Replacing the long-range repulsion in a C₁₂H₁₂ hydrocarbon with one square by a short-range lower bound

The molecule is C₁₂H₁₂, with the SMILES C=CC=CC(=C)C1=CC(C=C)=C1. Its 12 carbons, numbered in that order, have one π orbital each, and the 12 bonds are 1–2–3–4–5–6, 7–8–9–10–11, 5–7, 7–12 and 9–12. The Hamiltonian is H = −t Σ hᵢⱼ + U Σ nᵢ↑nᵢ↓ + Σ Vᵢⱼ(nᵢ − 1)(nⱼ − 1), where hᵢⱼ = Σσ (c†ᵢσ cⱼσ + h.c.) hops along a bond. Here t = 2.4 eV and U = 11.13 eV. The geometry is idealized as flat, with bonds of 1.4 Å, regular rings, radial bonds from the rings and 120° angles in the chains; 1–2–3–4, 2–3–4–5, 3–4–5–7, 4–5–7–8 and 12–9–10–11 are trans. The last sum has each pair of atoms once. At r Å apart, Vᵢⱼ is the Mataga–Nishimoto form U/(1 + Ur/14.4) rounded to 0.01 eV, which at the shortest distances gives 5.35 eV at 1.40 Å, 4.40 eV at 1.98 Å and 3.87 eV at 2.425 Å.

E₀ is the lowest energy of this finite Pariser–Parr–Pople model with 12 π electrons. How much of the repulsion can a short-range model keep, while staying below it as an operator?

Bounds are rounded outwards (lower ones down, upper ones up), and the uniform repulsion W is rounded down. Errors come from the printed numbers.

Up to one-body terms the repulsion is ½Σᵢⱼ Vᵢⱼnᵢnⱼ, with Vᵢᵢ = U. Some of its rows are:
atom 1: 11.13, 5.35, 3.87, 2.88, 2.34, 2.27, 1.95, 1.65, 1.56, 1.36, 1.24, 1.79
atom 2: 5.35, 11.13, 5.35, 3.87, 2.88, 2.62, 2.34, 1.92, 1.82, 1.56, 1.39, 2.16
atom 3: 3.87, 5.35, 11.13, 5.35, 3.87, 3.52, 2.88, 2.29, 2.09, 1.74, 1.56, 2.49
atom 4: 2.88, 3.87, 5.35, 11.13, 5.35, 3.87, 3.87, 2.83, 2.59, 2.09, 1.82, 3.28
atom 5: 2.34, 2.88, 3.87, 5.35, 11.13, 5.35, 5.35, 3.71, 3.08, 2.37, 2.09, 3.71
atom 6: 2.27, 2.62, 3.52, 3.87, 5.35, 11.13, 3.87, 3.28, 2.59, 2.09, 1.93, 2.83

Put xᵢ = nᵢ − 1, so that Σxᵢ = 0; all eigenvalues below are on such neutral vectors. If V − W is positive semidefinite on them, dropping ½x·(V − W)x can only lower the energy. This is Onsager's argument, and it leaves the repulsion W and a one-body potential. The simpler model's ground state, tried in the full H, also gives an upper bound. A uniform on-site W can be as large as V's least eigenvalue, 4.524 eV, whose charge pattern is (0.01, −0.04, 0.12, −0.24, 0.45, −0.18, −0.51, 0.35, −0.39, 0.18, −0.08, 0.34). With W = 4.52 eV, the dropped term's mean in H's numerical ground state is spread over V's eigenvectors as follows.

eigenvalue v | ⟨x²⟩ along it | ½(v − 4.52)⟨x²⟩
4.524 | 0.4725 | 0.001
4.828 | 0.4770 | 0.073
5.088 | 0.4624 | 0.131
5.479 | 0.4077 | 0.195
5.926 | 0.3784 | 0.266
6.525 | 0.3131 | 0.314
6.672 | 0.2431 | 0.262
7.906 | 0.1834 | 0.310
9.376 | 0.1048 | 0.254
12.747 | 0.0733 | 0.302
18.379 | 0.0237 | 0.164

A small semidefinite program then chooses, for each of three ranges, a W that is positive semidefinite on neutral vectors and makes that mean nearly least, and V − W ⪰ 0 is checked exactly after rounding. The longest-ranged W is not shown. The table has each entry where some W isn't 0.

atom or pair | V | W on-site | W up to one bond
1 | 11.13 | 5.98 | 7.47
2 | 11.13 | 4.84 | 6.70
3 | 11.13 | 4.04 | 5.63
4 | 11.13 | 5.82 | 5.77
5 | 11.13 | 2.92 | 6.00
6 | 11.13 | 7.01 | 7.00
7 | 11.13 | 5.15 | 5.48
8 | 11.13 | 3.70 | 6.36
9 | 11.13 | 4.68 | 5.70
10 | 11.13 | 4.01 | 6.74
11 | 11.13 | 6.87 | 7.52
12 | 11.13 | 4.16 | 5.68
1–2 | 5.35 | 0 | 1.54
2–3 | 5.35 | 0 | 0.67
3–4 | 5.35 | 0 | 0.44
4–5 | 5.35 | 0 | 0.71
5–6 | 5.35 | 0 | 0.89
5–7 | 5.35 | 0 | 0.64
7–8 | 5.35 | 0 | 0.64
7–12 | 5.35 | 0 | 0.33
8–9 | 5.35 | 0 | 0.63
9–10 | 5.35 | 0 | 0.83
9–12 | 5.35 | 0 | 0.46
10–11 | 5.35 | 0 | 1.52

Each interacting model's energy is certified by Barta's inequality in Lieb's cone of spin-reflection-positive states, in about 17 s. The best determinant found, which breaks spin symmetry with |n↑ − n↓| up to 0.76, gives −18.473 eV, which is 2.206 eV above the last row's upper bound. Errors are measured from that bound, as shares of this correlation energy.

W | largest eigenvalue of V − W | dropped term's mean in H's state | Σ⟨nᵢ↑nᵢ↓⟩ in the simpler model | E₀ ≥ | E₀ ≤ | lower bound's error
none (Hartree) | 18.38 | 9.368 | degenerate | −33.799 | – | 595%
uniform on-site | 13.86 | 2.272 | 1.87 | −23.268 | −20.290 | 117%
on-site | 13.54 | 1.759 | 1.79 | −22.694 | −20.355 | 91%
up to one bond | 10.46 | 0.732 | 1.66 | −21.466 | −20.615 | 36%
up to two bonds | 7.03 | 0.358 | 1.61 | −21.052 | −20.663 | 17%
all of V | 0.00 | 0.000 | 1.57 | −20.680 | −20.679 | –

Cutting V off in the fluctuations x, while keeping the one-body potential, isn't safe. Taking U alone or U and the bonds' Vᵢⱼ as W leaves least eigenvalues of −6.61 and −8.12 eV in V − W, and gives energies of about −14.417 and −20.641 eV, both above E₀.